The ground-state spin of V₆Cr₄ as a supertetrahedron

Sites 1, 2, 3, 4 are Cr³⁺ (s = 3/2); sites 5…10 are V⁴⁺ (s = 1/2). H = Σ J Sᵢ·Sⱼ over 24 bonds (model values, cm⁻¹):
J = 120 on 5–6, 5–7, 5–8, 5–9, 6–7, 6–8, 6–10, 7–9, 7–10, 8–9, 8–10, 9–10
J = 30 on 1–5, 1–6, 1–7, 2–5, 2–8, 2–9, 3–6, 3–8, 3–10, 4–7, 4–9, 4–10
Without diagonalizing, which total spin from 0 to 9 has the least energy E(S)? M is the total Sᶻ.

Bounds are rounded outwards (lower ones down, upper ones up). Differences and the percentage come from the printed bounds.

Lieb–Mattis fails on the loop 1–5–6–1, with its 3 antiferromagnetic bonds. A best collinear state turns 3, 4, 5, 7, 8 down and frustrates 1–6, 2–9, 3–8, 4–7, 5–7, 5–8, 6–10, 9–10, for an energy −630 + 2×210 = −210 and |M| = 0. Others tie with it at |M| = 5.

S(A) sums the spins on the sites A, and a ⊗ b → c gives the sizes of two spins and of their sum. In a coupled state Sᵢ acts as gᵢS(A) (projection theorem), with g = 1 at first. Joining A to B adds the energy K times the product S(A)·S(B), where K = Σ J gᵢgⱼ over the bonds between them:
  Align S(5,10) to 1: g = 1/2.
  Align S(6,9) to 1: g = 1/2.
  Align S(7,8) to 1: g = 1/2.
  S₃ with S₄, 3/2 ⊗ 3/2 → 0: product (0 − 3.75 − 3.75)/2 = −3.75, K = 0, energy 0.
  S₁ with S₂, 3/2 ⊗ 3/2 → 0: product (0 − 3.75 − 3.75)/2 = −3.75, K = 0, energy 0.
  S(6,9) with S(7,8), 1 ⊗ 1 → 1: product (2 − 2 − 2)/2 = −1, K = 4×120×(1/2)×(1/2) = 120, energy −120; g scales by 1/2 and 1/2.
  S(5,10) with S(6,7,8,9), 1 ⊗ 1 → 0: product (0 − 2 − 2)/2 = −2, K = 8×120×(1/4)×(1/2) = 120, energy −240.
So min E ≤ −120 − 240 = −360, with S = 0. A matrix-product state certifies E(0) ≤ −383.95. Any sector with a lower bound above that is out.

Split H − 120M into solvable pieces, whose minima add up to a lower bound. M′ is a piece's own M:
  45 S(5,6,7)² is least at spin 1/2: 45×0.75 = 33.75; likewise S(5,8,9)², S(6,8,10)² and S(7,9,10)²
  15 S(1,5,6,7)² − 60M′ is least at spin 1: 15×2 − 60×1 = −30; likewise S(2,5,8,9)², S(3,6,8,10)² and S(4,7,9,10)²
Bonds in several pieces get their full J: 90 + 30 = 120 on 5–6 (and bonds equivalent by symmetry). The pieces' fields total 60 on 1, 2, 3, 4; 2×60 = 120 on 5…10. The field missing on single spins costs at most 4×60×(3/2) = 360. Subtract the squares' s(s+1) terms, 765. The sum is 4×33.75 − 4×30 − 360 − 765 = −1110, so at M = S, E(S) ≥ −1110 + 120S. That reaches −383.95 at S ≈ 6.05, and excludes S ≥ 7.

A moment bound minimizes ⟨H⟩ requiring only ⟨O†O⟩ ≥ 0 for spin polynomials O of a given degree (at degree 3, scalars and vectors on connected sites), and that S² acts as S(S+1) in the moments used. Optimality adds two facts about a sector's lowest state: ⟨[H, Sᵢ·Sⱼ×Sₖ]⟩ = 0, and ⟨[O, [H, O]]⟩ ≥ 0 for O = Σ c Sᵢ·Sⱼ. Certified bounds on E(S) (costs are for S = 0), with a dash where one wasn't run:
S | multiplets | degree 1 (5 moments, <0.1 s) ≥ | degree 2 (52, <0.1 s) ≥ | + optimality (52, 0.1 s) ≥ | + degree 3 (253, 0.8 s) ≥ | trial ≤
0 | 166 | −596.26 | −398.04 | −396.49 | −385.47 | −383.95
1 | 438 | −596.26 | −400.75 | −398.02 | −386.56 | −382.77
2 | 564 | −596.26 | −401.54 | −399.13 | −386.74 | −381.07
3 | 532 | −596.26 | −401.70 | −399.65 | −385.92 | −378.51
4 | 396 | −596.26 | −400.29 | −398.44 | −383.83 | −375.11
5 | 236 | −596.26 | −396.14 | −394.06 | −379.32 | –
6 | 111 | −596.26 | −366.05 | – | – | –
The spins not listed are already excluded.

Degree 1 removes none; degree 2 removes S = 6; optimality removes none; degree 3 removes S = 4 and 5. E(0) is enclosed to 1.52 cm⁻¹ (0.40% of 383.95). The bounds don't decide among S = 0 to 3. The trial energy for S = 1 is 1.18 cm⁻¹ above that for 0, and E(1) is enclosed to 3.79.

Uncertified, symmetrized ⟨Sᵢ·Sⱼ⟩ at S = 0 in the last relaxation (trial state in brackets), for one bond of each symmetry class: −0.18 (−0.16) on 1–5, −0.22 (−0.23) on 5–6.